How many s, p, d and f electrons does Sr³⁺ have?

The strontium ion Sr³⁺ has 35 electrons and a fixed nucleus, with H = Σᵢ(−½∇ᵢ² − 38/rᵢ) + W (continuum, nonrelativistic, atomic units), where W sums 1/rᵢⱼ over 595 pairs. Let n count the electrons with orbital angular momentum l. Bound ⟨n⟩ in an exact ground state, of energy E.

Bounds are rounded outwards (lower ones down, upper ones up). The gap and percentages come from the printed numbers.

The Hartree–Fock determinant [Ar] 3d¹⁰ 4s² 4p⁵ ²P° gives E ≤ −3129.4. So for any number t, a lower bound L on H + tn gives, in the ground state, t⟨n⟩ ≥ L − E ≥ L + 3129.4. Smearing the 35 electrons to Gaussians of width s lowers their repulsion, and their difference from a screening charge (charges q shaped like exp(−r²/a²)) has a positive Coulomb energy. Dropping that square gives Onsager's inequality W ≥ Σᵢu(rᵢ) − D, with u(r) = maxₛ[Σq erf(r/√(a² + s²))/r − 1/(√(2π)s)] and D = ΣΣqq′/√(π(a² + a′²)). That leaves independent electrons, whose lowest levels we add up. At t = 0, (q, a) = (1.8, 0.041), (6.4, 0.12), (17.2, 0.38), (9.5, 1.1) gives D ≤ 1254.59 (the unrounded sum of self-energies near 31.5, 136, 311, 32.7 and cross terms near 103, 91.4, 17.5, 312, 62.0, 158). At a few radii, with one term for each Gaussian and the smeared electron's self-energy last, adding the terms as rounded:

r | best s | u(r) | screened charge 38 − ru
0.02 | 0.028 | 39 + 58 + 51 + 10 − 14 = 144 | 35.1
0.05 | 0.035 | 29.2 + 54.8 + 50.6 + 9.7 − 11.4 = 132.9 | 31.4
0.1 | 0.052 | 17.4 + 46.1 + 49.5 + 9.7 − 7.7 = 115.0 | 26.5
0.2 | 0.085 | 9.0 + 30.3 + 45.8 + 9.6 − 4.7 = 90.0 | 20.0
0.5 | 0.18 | 3.60 + 12.79 + 31.21 + 9.01 − 2.22 = 54.39 | 10.8
1 | 0.38 | 1.80 + 6.40 + 17.05 + 7.37 − 1.05 = 31.57 | 6.4
2 | 0.82 | 0.90 + 3.20 + 8.58 + 4.56 − 0.49 = 16.75 | 4.5

Lower bounds on the filled levels of −½∇² − 38/r + u are 1s² −585.66, 2s² −80.94, 2p⁶ −74.58, 3s² −14.22, 3p⁶ −11.77, 3d¹⁰ −7.20, 4s² −2.97, 4p⁵ −2.30, so E ≥ −1969.18 − 1254.59 ≥ −3223.8. That gap, 94.4 or 3.0% of the upper bound's size, gets divided by t, so t can't be small, while a large t distorts the atom.

The term tn shifts every level of one l by t, so t > 0 bounds the count from below and t < 0 from above. Each time the screening is refitted and the levels are refilled. An l that the determinant leaves empty is only lowered. The table has the best t of a round series, and, if that gives information, a smaller and a larger one.

l | t | L | count
s | 30 | −3073.9 | ≥ 1.8
s | 70 | −2913.9 | ≥ 3.0
s | 150 | −2726.0 | ≥ 2.6
s | −10 | −3343.7 | ≤ 21.5
s | −20 | −3516.7 | ≤ 19.4
s | −50 | −4300.3 | ≤ 23.5
p | 30 | −2963.0 | ≥ 5.5
p | 70 | −2722.8 | ≥ 5.8
p | 150 | −2603.2 | ≥ 3.5
p | −7 | −3353.9 | ≤ 32.1
p | −15 | −3539.7 | ≤ 27.4
p | −30 | −3979.1 | ≤ 28.4
d | 7 | −3155.7 | ≥ −3.8 (no information)
d | 15 | −3121.0 | ≥ 0.5
d | 30 | −3121.0 | ≥ 0.2
d | −10 | −3384.5 | ≤ 25.6
d | −20 | −3596.2 | ≤ 23.4
d | −50 | −4346.2 | ≤ 24.4
f | −7 | −3256.2 | ≤ 18.2
f | −15 | −3346.5 | ≤ 14.5
f | −30 | −3656.9 | ≤ 17.6

With the s levels raised by 70, (q, a) = (2, 0.042), (6.7, 0.13), (14.8, 0.37), (11.1, 1.1) gives D ≤ 1200.54 and, per electron, the lower bounds 1s² −518.01, 2p⁶ −76.75, 3p⁶ −13.41, 2s² −13.03, 3d¹⁰ −8.85, 4p⁶ −2.81, 4d³ −1.63, so H + tn ≥ −1713.29 − 1200.54 ≥ −2913.9. Compared with t = 0, the filling has 1 more in 4p and 3 more in 4d, with 2 fewer in 3s and 2 fewer in 4s. Hence the s count is ≥ (−2913.9 + 3129.4)/70 ≥ 3.0.

With the p levels lowered by 15, (q, a) = (2.1, 0.044), (7.2, 0.13), (13.1, 0.43), (11.7, 1.7) gives D ≤ 994.14 and, per electron, the lower bounds 1s² −597.20, 2p⁶ −101.04, 2s² −92.30, 3p⁶ −35.00, 3s² −22.33, 4p⁶ −20.75, 5p⁶ −16.93, 6p⁵ −15.91, so H + tn ≥ −2545.53 − 994.14 ≥ −3539.7. Compared with t = 0, the filling has 1 more in 4p, 6 more in 5p and 5 more in 6p, with 10 fewer in 3d and 2 fewer in 4s. Hence the p count is ≤ (−3539.7 + 3129.4)/(−15) ≤ 27.4.

With the d levels lowered by 20, (q, a) = (2.3, 0.046), (9, 0.16), (10.5, 0.43), (12.7, 1.5) gives D ≤ 1032.65 and, per electron, the lower bounds 1s² −597.37, 2s² −90.22, 2p⁶ −84.20, 3d¹⁰ −34.28, 4d¹⁰ −23.48, 5d⁵ −21.10, so H + tn ≥ −2563.48 − 1032.65 ≥ −3596.2. Compared with t = 0, the filling has 10 more in 4d and 5 more in 5d, with 2 fewer in 3s, 6 fewer in 3p, 2 fewer in 4s and 5 fewer in 4p. Hence the d count is ≤ (−3596.2 + 3129.4)/(−20) ≤ 23.4.

Taking the best rows, and that each count lies between 0 and 35:

l | determinant | certified
s | 2 + 2 + 2 + 2 | 3.0 to 19.4
p | 6 + 6 + 5 | 5.8 to 27.4
d | 10 | 0.5 to 23.4
f | 0 | 0.0 to 14.5

The lower bounds account for 9.3 of the 35 electrons, or 27%. The table shows a positive mean count for s, p and d, and leaves that open for f.